Three qubits on a chain with Heisenberg exchange, and one mode with rotating-wave coupling

With Pauli matrices X, Y, Z and an untruncated oscillator a, in units of a's quantum,
H = Z₁ + Z₂ + Z₃ + 0.5(X₁X₂ + Y₁Y₂ + Z₁Z₂ + X₂X₃ + Y₂Y₃ + Z₂Z₃) + a†a + [(0.4X₂ − 0.4iY₂)a† + h.c.].
Bound the ground energy E from below, by sums of squares and by constraints on the ground state's moments.

Bounds are rounded outwards (lower ones down, upper ones up). Gaps and percentages come from the printed numbers.

H is real and commutes with Z₁Z₂Z₃(−1)^(a†a) and the relabelling (3 → 1, 1 → 3). A Ritz state with up to 2 quanta gives E ≤ −3.19999999, which is S ≈ 0.200 below the uncoupled level at −3.000. Dropping the square A†A with A = 0.4X₂ − 0.4iY₂ + a leaves −0.32 + Z₁ + Z₃ + 0.68Z₂ + 0.5(X₁X₂ + Y₁Y₂ + Z₁Z₂ + X₂X₃ + Y₂Y₃ + Z₂Z₃), so E ≥ −3.4548, a gap of 1.3 S.

Any other squares A†A may be dropped too, if what remains acts on the qubits alone. Letting A combine a, a† and qubit operators of the same symmetry gives −3.2215, closing 92% of that gap. Further terms in A, the best pair first, with the runners-up in brackets:
Z₂a and Z₂a†: −3.20000001, 99.99999% closed (in their place, the pair with Z₁Z₃a would reach about −3.20000001 and that with Z₁Z₂Z₃a −3.20000001).

Pruned and rounded, such a certificate is H = R + Σ Qᵢⱼvᵢ†vⱼ, with Q positive semidefinite and given by its lower triangle:
v = (X₂, iY₂, Z₁X₂Z₃, a, a†, Z₂a, Z₂a†),
Q = [0.034; −0.073, 0.414; −0.04, 0.34, 0.301; 0.091, −0.199, −0.109, 0.459; −0.014, 0.124, 0.109, −0.04, 0.041; −0.091, 0.199, 0.109, −0.04, 0.04, 0.459; −0.014, 0.124, 0.109, −0.04, 0.04, 0.04, 0.041].
Expanding reproduces H's terms with oscillators, here up to adjoints and relabelling:
X₂a: 0.091 − 0.014 + 0.199 + 0.124 = 0.4
iY₂a: 0.091 − 0.014 + 0.199 + 0.124 = 0.4
a†a: 0.459 + 0.041 + 0.459 + 0.041 = 1
Z₁X₂Z₃a: −0.109 + 0.109 = 0
iZ₁Y₂Z₃a: −0.109 + 0.109 = 0
a²: −0.04 + 0.04 = 0
Z₂a²: −0.04 + 0.04 = 0
Z₂a†a: −2·0.04 + 2·0.04 = 0
What remains is R = −0.831 + Z₁ + Z₃ + 0.774Z₂ + 0.5(X₁X₂ + Y₁Y₂ + Z₁Z₂ + X₂X₃ + Y₂Y₃ + Z₂Z₃) + 0.08Z₁Z₃ + 0.68Z₁Z₂Z₃, whose lowest eigenvalue gives E ≥ −3.206. This short version closes 98% of the first gap.

Allowing every A that is linear in the oscillator is the same as minimizing ⟨H⟩ over moments of degree 2 with all ⟨A†A⟩ ≥ 0, and gives −3.20000001. An eigenstate also has ⟨[H, O]⟩ = 0.
A ground state has ⟨O†[H, O]⟩ ≥ 0 as well, since O cannot lower its energy. One case limits the fourth moment:
O = a²: ⟨0.8X₂a†²a − 0.8iY₂a†²a + 2a†²a²⟩ ≤ 0.

With O running over the products whose commutator fits the degree, and ⟨Oᵢ†[H, Oⱼ]⟩ a positive matrix, these constraints leave the bound at −3.20000001, a gap of 1.0e-7 S, both at degree 2 (67 moments, 0.1 s) and at degree 4 (161 moments, 1 s). The solver's residuals are bounded with the ground state's ‖aᵏψ‖ ≤ 0.8ᵏ, which follows from taking those powers for O. Maximizing ⟨H⟩ under all the constraints gives E ≤ −3.1999997 with no trial state.

With ⟨H⟩ held below the Ritz bound, the squares and commutators of degree 4, with the limits on fourth moments, enclose these moments of the equal mixture of ground states:
moment | optimum with squares of degree 2 (uncertified) | proved
⟨Z₁⟩ | −0.733 | [−0.7327, −0.7326]
⟨Z₂⟩ | 0.294 | [0.2941, 0.2942]
⟨X₁X₂⟩ | −0.588 | [−0.5883, −0.5882]
⟨Y₁Y₂⟩ | −0.588 | [−0.5883, −0.5882]
⟨Z₁Z₂⟩ | −0.561 | [−0.5615, −0.5614]
⟨X₂a⟩ | −0.235 | [−0.2353, −0.2352]
⟨iY₂a⟩ | −0.235 | [−0.2353, −0.2352]
⟨a²⟩ | within 1e-4 of 0 | [−0.0001, 0.0001]
⟨a†a⟩ | 0.086 | [0.0855, 0.0856]